Choosing moments to bound the energy of the cyclopentadienyl radical in the Hubbard model

The molecule is C₅H₅, with the SMILES [CH]1C=CC=C1. Its five carbons, numbered in that order, have one π orbital each, and the five bonds are 1–2–3–4–5 and 1–5. The Hamiltonian is H = −t Σ hᵢⱼ + U Σ nᵢ↑nᵢ↓, where hᵢⱼ = Σσ (c†ᵢσ cⱼσ + h.c.) hops along a bond. Here t = 1 and U = 8, so energies are in units of t.

E₀ is the lowest energy of this finite lattice model with five π electrons. Which of 11 families of constraints raise a lower bound on it most cheaply?

Bounds are rounded outwards (lower ones down, upper ones up), and in the table of candidates, shares between 1.5% and 2% are rounded down. Unless stated otherwise, gaps and percentages come from the printed numbers.

The Hückel levels are −2, −0.618 (twice) and 1.618 (twice), so five free electrons leave an open shell, with three in the two orbitals at −0.618, at a total of −5.85. With the interaction, the best determinant found gives E₀ ≤ −0.995, and a numerical eigenvector of spin 1/2 over 100 determinants gives E₀ ≤ −1.477. Their difference, 0.482, serves as the correlation energy.

A ground state chosen with total Sᶻ = ½ makes the matrix ⟨A†B⟩ positive semidefinite for A, B in any list of operators, and has ⟨A†(Σnᵢ − 5)⟩ = ⟨A†(Sᶻ − ½)⟩ = 0, so the least ⟨H⟩ under these conditions is a lower bound. The first list has 1, cᵢσ, nᵢ, nᵢ↑nᵢ↓, cᵢ↑cᵢ↓, the spins Sᵢ and their adjoints. Averaging over the 10 permutations of the atoms that preserve H leaves 23 unknown moments, and the bound is −5.855, which up to rounding is no better than dropping the interaction. No state has the optimal moments found. They make atom 1 empty, single and double with probabilities p₀ = 0.000, p₁ = 1.000 and p₂ = 0.000, for which Cauchy–Schwarz limits √(⟨h₁₂⟩² + ⟨h₁₅⟩²) to √(8p₁)(√p₀ + √p₂) = 0.00, yet they have √(1.171² + 1.171²) = 1.66.

At atom 1 the equations of motion are
  [c₁↑, H] = −c₂↑ − c₅↑ + 8n₁↓c₁↑,
  [n₁↓c₁↑, H] = 8n₁↓c₁↑ − (n₁↓c₂↑ − S⁻₁c₂↓ + c†₂↓c₁↑c₁↓) − (n₁↓c₅↑ − S⁻₁c₅↓ + c†₅↓c₁↑c₁↓).
They suggest some of these 11 candidates, each taken together with adjoints, spin-rotated images and i ↔ j:
- Hubbard operators: nᵢ↓cᵢ↑ on the 5 atoms
- bond hops: c†ᵢσ cⱼσ′ on the 5 bonds
- bond pairs: cᵢσ cⱼσ′ on the 5 bonds
- spin-dressed electrons: Sᶻᵢcⱼ↑ + S⁻ᵢcⱼ↓ on the 5 bonds
- charge-dressed electrons: nᵢcⱼ↑ on the 5 bonds
- electron triples: cᵢ↑cᵢ↓cⱼ↑ on the 5 bonds
- assisted hops: Σσ (nᵢ,−σ − ½)c†ᵢσ cⱼσ on the 5 bonds
- distant spin dressings: Sᶻᵢcₖ↑ + S⁻ᵢcₖ↓ on the 5 pairs i, k two bonds apart
- distant charge dressings: nᵢcₖ↑ on the 5 pairs i, k two bonds apart
- three-site operators: the spin-½ parts of c†cc, one factor per atom, on the 5 connected triples
- two-site density matrices: ρ ⪰ 0 on the 5 bonds

Each round tries every candidate left. The table gives the share of the remaining gap that it closes, and in brackets the moments that it adds. Of those that close at least 2% and a third of the round's largest share, the best per added moment is kept. A row ends when its family is kept. We stop after six rounds. Figures for sets whose bounds aren't printed use unrounded values.

candidate | round 1 | round 2 | round 3 | round 4 | round 5 | round 6
Hubbard operators | 89% (8) | 64% (4)
bond hops | 86% (32) | 56% (30) | <0.1% (30) | 5% (25) | 7% (19)
bond pairs | 86% (15) | 63% (13) | 7% (13) | 0% (11) | 0% (11) | 0.3% (8)
spin-dressed electrons | 0% (23) | 13% (19) | 57% (25)
charge-dressed electrons | 78% (22) | 33% (18) | 8% (24) | 1.6% (33) | 5% (37) | 6% (33)
electron triples | 0% (20) | 20% (16) | 0% (16) | 0% (14) | 0% (14) | 0.4% (12)
assisted hops | 75% (27) | 56% (23) | 2% (22) | 0% (22) | 0.1% (19) | 3% (27)
distant spin dressings | 0% (23) | 15% (23) | 18% (25) | 43% (35)
distant charge dressings | 18% (22) | 0% (22) | 3% (24) | 1% (37) | 3% (37) | 6% (33)
three-site operators | 0% (92) | 0% (92) | 6% (108) | 11% (134) | 17% (144) | 18% (132)
two-site density matrices | 70% (4)

round | added | moments | largest block | seconds for the kept set | E₀ ≥ | gap/correlation energy
1 | two-site density matrices | 27 | 8 | 0.07 | −2.774 | 269%
2 | Hubbard operators | 31 | 8 | 0.08 | −1.943 | 97%
3 | spin-dressed electrons | 56 | 11 | 0.1 | −1.677 | 41%
4 | distant spin dressings | 91 | 16 | 0.2 | −1.592 | 24%
5 | bond hops | 110 | 18 | 0.3 | −1.584 | 22%
6 | charge-dressed electrons | 143 | 21 | 0.6 | −1.578 | 21%

The electron triples work together with the two-site density matrices: they raise the bound by under 0.001 in round 1, but by 0.253 in round 2. Once the two-site density matrices are in, the gain from Hubbard operators falls from 3.912 to 0.831. Leaving one family out of the final set multiplies its gap by 1.00 (two-site density matrices), 3.0 (Hubbard operators), 3.4 (spin-dressed electrons), 1.81 (distant spin dressings), 1.09 (bond hops) and 1.06 (charge-dressed electrons).

Here are some uncertified moments of the optima found, beside the symmetry-averaged trial state's. Some spin correlations are left out.

moment | round 1 | round 2 | round 6 | trial state
⟨n₁↑n₁↓⟩ | 0.052 | 0.040 | 0.035 | 0.033
⟨h₁₂⟩ | 0.971 | 0.710 | 0.597 | 0.561
⟨S₁·S₂⟩ | – | – | −0.358 | −0.337

The mean occupations per one-electron orbital, each rounded on its own, are:

level | round 1 | round 2 | round 6 | trial state
−2.000 | 1.887 | 1.679 | 1.575 | 1.540
−0.618 | 1.367 | 1.245 | 1.203 | 1.190
1.618 | 0.189 | 0.415 | 0.510 | 0.539

With the multipliers checked in interval arithmetic, the families kept give −1.578 ≤ E₀ ≤ −1.477. For other values of U, here is the bracket with the first list and Hubbard operators, and the share of it that one more family closes.

U | 1 | 2 | 4 | 16
E₀ ≤ | −4.747 | −3.840 | −2.600 | −0.768
E₀ ≥ | −4.868 | −4.185 | −3.141 | −1.029
bond hops | 0.4% | 3% | 3% | 0%
bond pairs | 0% | 0% | 0% | 0%
spin-dressed electrons | 34% | 47% | 50% | 54%
charge-dressed electrons | 15% | 14% | 13% | 3%
electron triples | 0% | 0% | 0% | 0%
assisted hops | 0% | 0% | 0% | 0%
distant spin dressings | 57% | 50% | 30% | 6%
distant charge dressings | 6% | 8% | 4% | 0.2%
three-site operators | 3% | 9% | 9% | 1%
two-site density matrices | 0% | 0% | 0% | 0%